Weighted cluster bounds for the extended Hubbard model of polydendralene

An infinite chain of C2H2 units is modelled by one π orbital on each of the sites A, B (carbon). Each cell's bonds, with the far end's cell offset in brackets, are of two types:
  α: A–B, with t = 2.6
  β: A–A(1), with t = 2.2
Coordination numbers are 3 for A, and 1 for B.

  H = Σ_bonds [−t T_ij + V q_i q_j] + Σ_sites (U/2) q_i²,

with T_ij = Σ_σ (c†_iσ c_jσ + h.c.) and q_i = n_i − 1. Here V = 2 and U = 8. Energies are in eV. There is n = 1 electron per site, and e is the ground-state energy per site. How well do clusters of 2 to 8 sites bound e from below?

Bounds are rounded outwards (lower ones down, upper ones up), and levels are rounded down unless marked “about”. Unless stated otherwise, gaps and percentages come from the printed numbers.

Single bonds. Sharing each site's terms equally among its bonds writes H as a sum of two-site operators h.
  α, 1 per cell (1 = A, 2 = B): h = −2.6 T_12 + 2 q_1 q_2 + (4/3) q_1² + 4 q_2². Its covalent and even ionic singlets form [[0, −5.2], [−5.2, 10/3]]. With N = 0 to 4 electrons the lowest levels are 22/3, 8/3 − (1/15)√1921 ≥ −0.2553, −3.7939, 8/3 − (1/15)√1921 ≥ −0.2553 and 22/3.
  β, 1 per cell (1 = A, 2 = A): h = −2.2 T_12 + 2 q_1 q_2 + (4/3)(q_1² + q_2²). Its covalent and even ionic singlets form [[0, −4.4], [−4.4, 2/3]]. The levels are 14/3, −13/15, −4.0793, −13/15 and 14/3.
The minima add, so e ≥ [−3.7939 − 4.0793]/2 = −3.9366.

Upper bounds come from trial states. Uncorrelated sites, filled at random so as to minimize just the on-site terms, have energy 0. A Hartree–Fock state in a doubled cell (local spins up to 0.33, hardly any net spin) gives e ≤ −1.55447. Matrix-product states of bond dimension 16, 40 and 100 give e ≤ −1.81828, −1.82001 and −1.82002. A gap is the distance from a lower bound to −1.82002, relative to the energy 1.82002 gained over the uncorrelated sites.

Anderson's clusters. Averaging a ground state over the lattice's symmetries keeps its energy and gives equivalent terms equal means. So if a cluster operator h has the same total coefficient, for each type of term, as one cell of H, then 2e = ⟨h⟩, which is at least the lowest level λ of h over all sectors of particle number and Sᶻ. Particle–hole symmetry makes a chemical potential unnecessary. A cluster's means refer to the lowest state of h, or to a mixture if there are several. The table gives the lower bound on e when each total is shared equally, and when the shares are optimized. Sites are named by position, so B1 is site B of cell 1.
row | sites | shape | bonds | largest sector | equal weights | optimized | gap | seconds
(a) | A0 B0 A1 | path | 1α 1β | 9 | −2.49866 | −2.37702 | 31% | <0.1
(b) | A0 B0 A1 B1 | path | 2α 1β | 36 | −2.32313 | −2.32313 | 28% | <0.1
(c) | A0 A1 B1 A2 | star | 1α 2β | 36 | −2.22246 | −1.87979 | 3.3% | <0.1
(d) | A0 B0 A1 B1 A2 | tree | 2α 2β | 100 | −2.16178 | −1.86718 | 2.6% | 0.3
(e) | A0 B0 A1 B1 A2 B2 | tree | 3α 2β | 400 | −2.02825 | −1.86332 | 2.4% | 0.5
(f) | A0 A1 B1 A2 B2 A3 | tree | 2α 3β | 400 | −2.12908 | −1.84851 | 1.6% | 0.3
(g) | A0 B0 A1 B1 A2 B2 A3 | tree | 3α 3β | 1225 | −2.05391 | −1.83753 | 0.96% | 2
(h) | A0 B0 A1 B1 A2 B2 A3 B3 | tree | 4α 3β | 4900 | −1.95505 | −1.83740 | 0.95% | 11
(i) | A0 A1 B1 A2 B2 A3 B3 A4 | tree | 3α 4β | 4900 | −2.06358 | −1.82864 | 0.47% | 8
With equal weights (g) and (i) each lose to some smaller cluster. Optimized, (c) with 4 sites beats every equal-weight row.

Number the sites as listed, from 1. Row (a) has bonds α 12, β 13. Its optimized weights round to
  h = −2.6 T_12 − 2.2 T_13 + 5.08 q_1² − 1.08 q_3² + 4 q_2² + 2 q_1 q_2 + 2 q_1 q_3.
With 0, 1, 2, … electrons the lowest levels are about 12.00, 1.07, −4.753, −4.754, −4.753, 1.07, 12.00. The proved minimum gives e ≥ −4.75410/2 = −2.37705. A separate certificate, not shown, has less rounded coefficients, and its own minimum over all particle numbers gives −2.37702.

Row (e) has bonds α 12 34 56, β 13 35. Its optimized weights round to
  h = −0.24(T_12 + T_56)/2 − 2.36 T_34 − 2.2(T_13 + T_35)/2 − 0.14(q_1² + q_5²)/2 + 4.14 q_3² + 0.3(q_2² + q_6²)/2 + 3.7 q_4² − 0.36(q_1 q_2 + q_5 q_6)/2 + 2.36 q_3 q_4 + 2(q_1 q_3 + q_3 q_5)/2.
The levels are about 12.00, 1.87, −3.54, −3.61, −3.677, −3.724, −3.727, −3.724, −3.677, −3.61, −3.54, 1.87, 12.00. The proved minimum gives e ≥ −3.72668/2 = −1.86334. A separate certificate with less rounded coefficients gives −1.86332.

Row (f) has bonds α 23 45, β 12 24 46. Its optimized weights round to
  h = −2.6(T_23 + T_45)/2 − 1.08(T_12 + T_46)/2 − 1.12 T_24 − 0.02(q_1² + q_6²)/2 + 4.02(q_2² + q_4²)/2 + 4(q_3² + q_5²)/2 + 2(q_2 q_3 + q_4 q_5)/2 + 0.91(q_1 q_2 + q_4 q_6)/2 + 1.09 q_2 q_4.
The levels are about 12.00, 5.75, 1.00, −1.76, −3.64, −3.667, −3.697, −3.667, −3.64, −1.76, 1.00, 5.75, 12.00. The proved minimum gives e ≥ −3.69702/2 = −1.84851.

Row (g) has bonds α 12 34 56, β 13 35 57. In its certificate, h is the sum over rows of the coefficient times the average of the operators.
operators | equal share | mean at equal shares (uncertified) | optimized coefficient, rounded
T_ij on α bonds, total −2.6:
  T_12 | 1/3 | 1.70 | −0.055
  T_34 | 1/3 | 1.61 | −1.282
  T_56 | 1/3 | 1.30 | −1.263
T_ij on β bonds, total −2.2:
  T_13 | 1/3 | 0.65 | −0.558
  T_35 | 1/3 | 0.59 | −1.113
  T_57 | 1/3 | 1.14 | −0.529
q_i² on A, total 4:
  q_1² | 1/4 | 0.32 | 0.027
  q_3² | 1/4 | 0.35 | 2.023
  q_5² | 1/4 | 0.37 | 1.977
  q_7² | 1/4 | 0.19 | −0.027
q_i² on B, total 4:
  q_2² | 1/3 | 0.28 | 0.025
  q_4² | 1/3 | 0.28 | 2.008
  q_6² | 1/3 | 0.21 | 1.967
q_i q_j on α bonds, total 2:
  q_1 q_2 | 1/3 | −0.26 | −0.056
  q_3 q_4 | 1/3 | −0.24 | 1.048
  q_5 q_6 | 1/3 | −0.17 | 1.008
q_i q_j on β bonds, total 2:
  q_1 q_3 | 1/3 | −0.07 | 0.507
  q_3 q_5 | 1/3 | −0.07 | 1.029
  q_5 q_7 | 1/3 | −0.15 | 0.464
The levels are about 12.00, 5.78, 1.04, −1.70, −3.59, −3.629, −3.675, −3.675, −3.675, −3.629, −3.59, −1.70, 1.04, 5.78, 12.00. The proved minimum gives e ≥ −3.67530/2 = −1.83765. A separate certificate with less rounded coefficients gives −1.83753. Equal weights let ⟨T_57⟩ exceed ⟨T_35⟩ by 0.55, and the optimum brings both to about 0.64.

Reweighting (g) gains 0.21638, or 93% of its gap at equal weights. By the unrounded bounds of separate runs, reweighting only q_i² gives 41% of that gain, only T_ij gives 16% and only q_i q_j gives 8%. Reweighting all but q_i² gives 24%, all but T_ij gives 76% and all but q_i q_j gives 95%.

The gap 0.01751 of (g) splits among the terms of H by the difference of their uncertified means:
term | coefficient per site | mean in the bound | in the best trial state | part of the gap
T_ij on α bonds | −1.3 | 1.53281 | 1.57624 | −0.0565
T_ij on β bonds | −1.1 | 0.64286 | 0.57793 | 0.0714
q_i² on A | 2 | 0.31962 | 0.31626 | −0.0067
q_i² on B | 2 | 0.24830 | 0.25274 | 0.0089
q_i q_j on α bonds | 1 | −0.20626 | −0.21615 | −0.0099
q_i q_j on β bonds | 1 | −0.06731 | −0.05702 | 0.0103

Result: −1.82864 ≤ e ≤ −1.82002 eV, a gap of 0.47%. The lower bound comes from row (i), by a separate certificate that is not shown. The best mean-field energy found, −1.55447, is too high by 0.26555 to 0.27417.